A bound from hypervirial identities for an octic potential in four dimensions

(a) A particle in four dimensions has H = −∇² + V with V = r⁸/4 + r⁴ − r² (ħ²/2m = 1). E₀ is its lowest energy with angular momentum ℓ = 1. Bound E₀ from below using only the relations between the moments of an eigenstate.
(b) As in (a), with V = r⁸/4 + r⁴ − 2r².

Bounds are rounded outwards (lower ones down, upper ones up). Gaps and percentages come from the rounded numbers as printed.

(a) Writing ψ = rYf(r), with Y a spherical harmonic, makes f a radial function in 6 dimensions, with ∇²f = f″ + 5f′/r and weight r⁵.

In an eigenstate the commutator of H with rⁿ⁺¹ d/dr averages to zero. Eliminating f′² by the equation of motion leaves E⟨rⁿ⟩ = ⟨rⁿV + rⁿ⁺¹V′/(2n + 2)⟩ − (n(n − 4)(n + 4)/(4(n + 1)))⟨rⁿ⁻²⟩. A combination of these reads E⟨w⟩ = ⟨wU⟩, and if its weight w(r) is positive then E ≥ inf U.

Here
  n = 2: E⟨r²⟩ = ⟨7r¹⁰/12 + 5r⁶/3 − 4r⁴/3 + 2⟩
The weight w = r² gives wU = 7r¹⁰/12 + 5r⁶/3 − 4r⁴/3 + 2, and
  r²(U − 7/4) = 7r¹⁰/12 + 5r⁶/3 − 4r⁴/3 − 7r²/4 + 2 = (r² − 1)²(7r⁶/12 + 7r⁴/6 + 9r²/4 + 2) + 7r⁶/6 ≥ 0
so E₀ ≥ 7/4 = 1.75.

Add
  n = 4: E⟨r⁴⟩ = ⟨9r¹²/20 + 7r⁸/5 − 6r⁶/5⟩
  n = 6: E⟨r⁶⟩ = ⟨11r¹⁴/28 + 9r¹⁰/7 − 8r⁸/7 − 30r⁴/7⟩
The weight w = r⁶ − 11r⁴/3 + 11r²/3 = r²(r² − 11/6)² + 11r²/36 gives wU = 11r¹⁴/28 − 33r¹²/20 + 863r¹⁰/252 − 659r⁸/105 + 473r⁶/45 − 578r⁴/63 + 22/3, and
  r²(3r⁴ − 11r² + 11)(U − 4) = 33r¹⁴/28 − 99r¹²/20 + 863r¹⁰/84 − 659r⁸/35 + 293r⁶/15 + 346r⁴/21 − 44r² + 22 = (r² − 1)²[(r² − 2)²(33r⁶/28 + 2887r⁴/1680 + 2183r²/420 + 11/2) + 677r⁸/1680 + 61r⁶/70] + 199r⁴/420 + 127r²/105 ≥ 0
so E₀ ≥ 4.

Upper bound. The mean energy of any trial state is at least E₀. The state f = e^(−ar²/2) has ⟨rⁿ⁺²⟩/⟨rⁿ⟩ = (n + 6)/(2a), and kinetic energy 3a. So ⟨H⟩ = 3a + 90/a⁴ + 12/a² − 3/a, which has a minimum near a = 2.76, and a = 3 gives E₀ ≤ 9 + 10/9 + 4/3 − 1 = 94/9 < 10.45.

A more flexible state does better. Take f = (1 + 3r²)φ with φ = e^(−2r²), so that f′/φ = 2r − 12r³. Averaging over the normalized φ², ⟨rⁿ⁺²⟩/⟨rⁿ⟩ = (n + 6)/8, so ⟨r²⟩ = 3/4, ⟨r⁴⟩ = 3/4, ⟨r⁶⟩ = 15/16, ⟨r⁸⟩ = 45/32, ⟨r¹⁰⟩ = 315/128 and ⟨r¹²⟩ = 315/64. Then
  norm = ⟨9r⁴ + 6r² + 1⟩ = 27/4 + 9/2 + 1 = 49/4
  kinetic = ⟨144r⁶ − 48r⁴ + 4r²⟩ = 135 − 36 + 3 = 102
  potential = ⟨9r¹²/4 + 3r¹⁰/2 + 37r⁸/4 − 3r⁶ − 5r⁴ − r²⟩ = 2835/256 + 945/256 + 1665/128 − 45/16 − 15/4 − 3/4 = 2619/128
and E₀ ≤ (102 + 2619/128)/(49/4) = 15675/1568 < 10.00.

So 4.00 ≤ E₀ ≤ 10.00, a gap of 59% of the height above the bottom of the well (10.1). Numerically (uncertified) E₀ ≈ 9.864. On the same scale the lower bounds 1.75 and 4.00 miss it by 80% and 58%, and the upper bounds 10.45 and 10.00 by 5.8% and 1.3%.

(b) Here
  n = 2: E⟨r²⟩ = ⟨7r¹⁰/12 + 5r⁶/3 − 8r⁴/3 + 2⟩
The weight w = r² gives wU = 7r¹⁰/12 + 5r⁶/3 − 8r⁴/3 + 2, and
  r²(U − 5/4) = 7r¹⁰/12 + 5r⁶/3 − 8r⁴/3 − 5r²/4 + 2 = (r² − 1)²(7r⁶/12 + 5r⁴/6 + 11r²/4 + 2) + r⁸/3 ≥ 0
so E₀ ≥ 5/4 = 1.25.

Add
  n = 4: E⟨r⁴⟩ = ⟨9r¹²/20 + 7r⁸/5 − 12r⁶/5⟩
  n = 6: E⟨r⁶⟩ = ⟨11r¹⁴/28 + 9r¹⁰/7 − 16r⁸/7 − 30r⁴/7⟩
The weight w = r⁶ − 4r⁴ + 9r²/2 = r²(r² − 2)² + r²/2 gives wU = 11r¹⁴/28 − 9r¹²/5 + 219r¹⁰/56 − 276r⁸/35 + 171r⁶/10 − 114r⁴/7 + 9, and
  r²(2r⁴ − 8r² + 9)(U − 23/8) = 11r¹⁴/14 − 18r¹²/5 + 219r¹⁰/28 − 552r⁸/35 + 569r⁶/20 − 67r⁴/7 − 207r²/8 + 18 = (r² − 1)²[(r² − 2)²(11r⁶/14 + 39r⁴/35 + 601r²/140 + 9/2) + 3r⁴/7 + 751r²/70] + r⁴/70 + 9r²/40 ≥ 0
so E₀ ≥ 23/8 > 2.87.

Upper bound. The state f = e^(−ar²/2) has ⟨rⁿ⁺²⟩/⟨rⁿ⟩ = (n + 6)/(2a), and kinetic energy 3a. So ⟨H⟩ = 3a + 90/a⁴ + 12/a² − 6/a, which has a minimum near a = 2.68, and a = 3 gives E₀ ≤ 9 + 10/9 + 4/3 − 2 = 85/9 < 9.45.

A more flexible state does better. Take f = (1 + 2r²)φ with φ = e^(−7r²/4), so that f′/φ = r/2 − 7r³. Averaging over the normalized φ², ⟨rⁿ⁺²⟩/⟨rⁿ⟩ = (n + 6)/7, so ⟨r²⟩ = 6/7, ⟨r⁴⟩ = 48/49, ⟨r⁶⟩ = 480/343, ⟨r⁸⟩ = 5760/2401, ⟨r¹⁰⟩ = 11520/2401 and ⟨r¹²⟩ = 184320/16807. Then
  norm = ⟨4r⁴ + 4r² + 1⟩ = 192/49 + 24/7 + 1 = 409/49
  kinetic = ⟨49r⁶ − 7r⁴ + r²/4⟩ = 480/7 − 48/7 + 3/14 = 867/14
  potential = ⟨r¹² + r¹⁰ + 17r⁸/4 − 4r⁶ − 7r⁴ − 2r²⟩ = 184320/16807 + 11520/2401 + 24480/2401 − 1920/343 − 48/7 − 12/7 = 198180/16807
and E₀ ≤ (867/14 + 198180/16807)/(409/49) < 8.84.

So 2.87 ≤ E₀ ≤ 8.84, a gap of 63% of the height above the bottom of the well (9.52). Numerically (uncertified) E₀ ≈ 8.662. On the same scale the lower bounds 1.25 and 2.87 miss it by 78% and 61%, and the upper bounds 9.45 and 8.84 by 8.3% and 1.9%.